7 repelling beads joined by 11 springs

Classical beads a to g move in a plane. Each of the springs ab, ac, ae, af, ag, bc, cd, de, dg, ef, eg has the energy r²/2, and each of the 21 pairs of beads adds 1/r, r being their distance. Springs can cross. Enclose the lowest energy E₀.

Bounds are rounded outwards (lower ones down, upper ones up), the best c down, and energies in other dimensions up. Unless stated otherwise, gaps come from the printed bounds, and shares of the gap are rounded so that they add up.

For any w > 0, 1/r ≥ m(w) − wr²/2 with m = (3/2)w^(1/3), and equality at w = 1/r³. Giving each pair a weight w leaves Σ m(w) plus a quadratic form in the positions, with the matrix Ω = L − L(w), where L is the springs' graph Laplacian and L(w) that of the weights. So Ω ⪰ 0 proves E₀ ≥ Σ m(w).

Equal weights. The degrees are 5, 2, 3, 3, 4, 2, 3, and det(λ − L) = λ(λ⁶ − 22λ⁵ + 193λ⁴ − 860λ³ + 2041λ² − 2432λ + 1134). Its lowest nonzero root, 1.408, must cover the eigenvalue 7w of L(w), so w = 0.2011 (rounded down) and E₀ ≥ 18.45.

Paths. There are 11, 10 pairs at graph distances D = 1, 2. Try w = c/D³. By Cauchy–Schwarz a pair's r² is at most D times the sum of r² along a shortest path, so it loads each spring there by c/D², shared equally among such paths. The loads, divided by c, are
ab: 1 + 3/4 = 1.75
af: 1 + (5/2)/4 = 1.625
ac ag cd: 1 + (7/3)/4 = 1.5833
ae de: 1 + (11/6)/4 = 1.4583
ef: 1 + (3/2)/4 = 1.375
bc: 1 + 1/4 = 1.25
dg: 1 + (5/6)/4 = 1.2083
eg: 1 + (1/2)/4 = 1.125
Loads up to 1 keep Ω ⪰ 0, so c ≈ 0.5714. The unrounded c gives m ≈ 1.2447, 0.6224 and E₀ ≥ 19.91. Testing Ω directly allows c = 0.6682, for 20.98.

Free weights. E is convex in the Gram matrix of the beads, so its minimum in 6 dimensions is easy to find, and its unrounded distances give the best w, here rounded down.
pairs | D | r | w | m | r in 2D
ab | 1 | 1.249 | 0.513 | 1.2008 | 1.26
ac | 1 | 1.168 | 0.627 | 1.2838 | 1.16
ae | 1 | 1.083 | 0.787 | 1.3849 | 0.97
af | 1 | 1.226 | 0.542 | 1.2230 | 1.21
ag | 1 | 1.261 | 0.498 | 1.1890 | 1.49
bc | 1 | 1.067 | 0.822 | 1.4051 | 1.04
cd | 1 | 1.244 | 0.519 | 1.2054 | 1.18
de | 1 | 1.204 | 0.573 | 1.2459 | 1.39
dg | 1 | 1.051 | 0.86 | 1.4265 | 0.92
ef | 1 | 1.112 | 0.727 | 1.3488 | 1.09
eg | 1 | 0.989 | 1.03 | 1.5149 | 0.87
ad | 2 | 1.466 | 0.317 | 1.0228 | 1.37
bd | 2 | 2.188 | 0.0955 | 0.6856 | 2.10
be | 2 | 2.280 | 0.0844 | 0.6580 | 2.23
bf | 2 | 2.274 | 0.085 | 0.6595 | 2.20
bg | 2 | 2.282 | 0.0842 | 0.6574 | 2.61
ce | 2 | 1.800 | 0.171 | 0.8326 | 1.89
cf | 2 | 2.299 | 0.0823 | 0.6525 | 2.37
cg | 2 | 1.720 | 0.196 | 0.8713 | 1.92
df | 2 | 2.209 | 0.0927 | 0.6789 | 2.34
fg | 2 | 1.842 | 0.16 | 0.8143 | 1.95
Ω has the diagonal 1.716, 0.316, 0.583, 0.543, 0.628, 0.311, 0.172, and exact elimination finds only the positive pivots 1.72, 0.178, 0.05, 0.01, 0.01, 0.002. So E₀ ≥ 21.96. Weights of 14 digits (<0.01 s) give 21.96, and with the best of 150 descents in 2D,
21.96 ≤ E₀ ≤ 22.16.

Relative to the upper bound, the gap is 17% with equal weights, 10% with paths, 5.3% with the best c and 0.90% with free weights. The relaxed optimum spans 3 dimensions (numerically), with Σx² = 4.46, 3.11, 0.557 along its principal axes. The trial has Σx² = 4.90, 3.65. Of the gap, from unrounded values, 6.9% is the quadratic form Ω, and the tangents lose 93.1%, led by the rows of ag (19.2%), de (14.8%) and eg (13.6%). The best energies found in 1D (26.11) and in 3D (21.97) obey the same bound.